The magnetization curve of the spin-(½, ½, 5/2, ½, ½) Heisenberg kagome strip

Each cell n ∈ ℤ has spins aₙ, bₙ, cₙ, dₙ and fₙ of lengths ½, ½, 5/2, ½ and ½ (ħ = 1), and

H = H₀ − h Sᶻ_total, with H₀ = Σₙ [aₙ·cₙ + bₙ·cₙ + cₙ·dₙ + cₙ·fₙ + 2 (aₙ·dₙ + bₙ·fₙ) + dₙ·aₙ₊₁ + fₙ·bₙ₊₁].

Bound M, the ground state's Sᶻ per cell, for h ≥ 0.

Bounds on energies, M and h are rounded outwards (lower ones down, upper ones up). Widths come from the printed bounds.

Let e(h) be the ground-state energy per cell. At h = 4, the translates of

K = a₁·c₁ + b₁·c₁ + c₁·d₁ + c₁·f₁ + 2 a₁·d₁ + 2 b₁·f₁ + d₁·a₂ + f₁·b₂ − 3.75 aᶻ₁ − 0.25 aᶻ₂ − 3.75 bᶻ₁ − 0.25 bᶻ₂ − 4 cᶻ₁ − 4 dᶻ₁ − 4 fᶻ₁

add up to H. The lowest sectors of K begin at −13.119 for total Sᶻ = 3/2 (57 states), −13.448 for 5/2 (42), −13.664 for 7/2 (22) and −12.645 for 9/2 (7). So e(4) ≥ −13.664.

Below, L ≤ e comes in the same way from clusters of up to nine spins, with the best added operator that cancels between translates. These are separate certificates, which are not printed, and L(4) = −13.416 improves on the bound from K. A matrix-product state with ⟨H₀⟩ ≤ ε and magnetization m (both rounded safely) gives e ≤ U = ε − hm, rounded up. Reversing all spins shows that M ≥ 0 for h > 0. A ground state at h is a trial state at h′, so (h′ − h)M ≤ U(h) − L(h′), and the best h′ on each side gives the last column. A cluster certificate proves M = 4.5 for h > 5.501.

h | ε | m | U | L | proved M
0 | −6.2669 | 0 | −6.2669 | −6.341 | within ±0.41
0.5 | −6.1506 | 0.5 | −6.4006 | −6.467 | 0.11 to 0.78
1 | −5.8762 | 0.8054 | −6.6816 | −6.79 | 0.42 to 1.35
1.5 | −5.1785 | 1.3618 | −7.2212 | −7.353 | 0.86 to 2.33
2 | −3.5935 | 2.278 | −8.1495 | −8.386 | 1.59 to 2.63
2.5 | −3.1351 | 2.5 | −9.3851 | −9.583 | 2.03 to 2.69
3 | −3.1351 | 2.5 | −10.6351 | −10.82 | 2.24 to 2.79
3.5 | −3.1351 | 2.5 | −11.8851 | −12.085 | 2.33 to 2.98
4 | −1.8243 | 2.8457 | −13.2071 | −13.416 | 2.41 to 3.30
4.5 | −0.6085 | 3.1315 | −14.7002 | −14.863 | 2.61 to 3.55
5 | 1.1052 | 3.4912 | −16.3508 | −16.50001 | 2.97 to 3.80
5.5 | 6.49999 | 4.49999 | −18.24995 | −18.25001 | 3.49 to 4.5
6 | 6.5 | 4.5 | −20.5 | −20.5 | 4.5

The trial states stay at m ≈ 5/2 (5/9 of saturation) from h = 2.5 to 3.5, but with U − L up to 0.1999 there, M is held only loosely. The trial state at h = 2.5 has, averaged over n, ⟨aᶻₙ⟩ = 0.004, ⟨bᶻₙ⟩ = 0.002, ⟨cᶻₙ⟩ = 2.490, ⟨dᶻₙ⟩ = 0.001, ⟨fᶻₙ⟩ = 0.003, ⟨aₙ·cₙ⟩ = −0.013, ⟨bₙ·cₙ⟩ = −0.018, ⟨cₙ·dₙ⟩ = −0.021, ⟨cₙ·fₙ⟩ = −0.017, ⟨aₙ·dₙ⟩ = −0.691, ⟨bₙ·fₙ⟩ = −0.691, ⟨dₙ·aₙ₊₁⟩ = −0.151 and ⟨fₙ·bₙ₊₁⟩ = −0.151.

At h = 3, the rows 2 and 4 give (−8.386 + 10.6351)/1 ≤ M ≤ (−10.6351 + 13.416)/1. That interval depends on the cluster (a run of sites in the order a₁, b₁, c₁, d₁, f₁, a₂, …) as follows. The row a₁…b₂ beats the −13.664 of K on the same cluster, because K has only simple weights and no other added operator.

best of up to three clusters of each length, by the sum of both L | L(2) | L(4) | M(3) | width, as a part of saturation | time
a₁…b₂ | −8.605 | −13.661 | 2.03 to 3.03 | 22% | 0.6 s
d₁…a₃ | −8.496 | −13.539 | 2.13 to 2.91 | 17% | 2 s
first table (up to 9 spins) | −8.386 | −13.416 | 2.24 to 2.79 | 12% | 8 s

The rounded table can't prove an exactly flat plateau, but it limits how wide one can be. A state of magnetization M has ⟨H₀⟩ ≥ L + hM for every row of the first table. To be a ground state it must lie at or below every trial energy, which is possible only between the fields listed here for chosen values of M, and in any case not beyond the saturation bound 5.501.

M | ⟨H₀⟩ ≥ | lowest h | highest h
1/2 | −6.217 | (−6.217 + 6.2669)/0.5 ≥ 0.09 | (−5.8762 + 6.217)/(0.8054 − 0.5) ≤ 1.12
3/2 | −5.103 | (−5.103 + 5.8762)/(1.5 − 0.8054) ≥ 1.11 | (−3.5935 + 5.103)/(2.278 − 1.5) ≤ 1.95
5/2 | −3.32 | (−3.32 + 5.1785)/(2.5 − 1.3618) ≥ 1.63 | (−0.6085 + 3.32)/(3.1315 − 2.5) ≤ 4.30
7/2 | 0.99999 | (0.99999 + 0.6085)/(3.5 − 3.1315) ≥ 4.36 | (6.5 − 0.99999)/(4.5 − 3.5) ≤ 5.51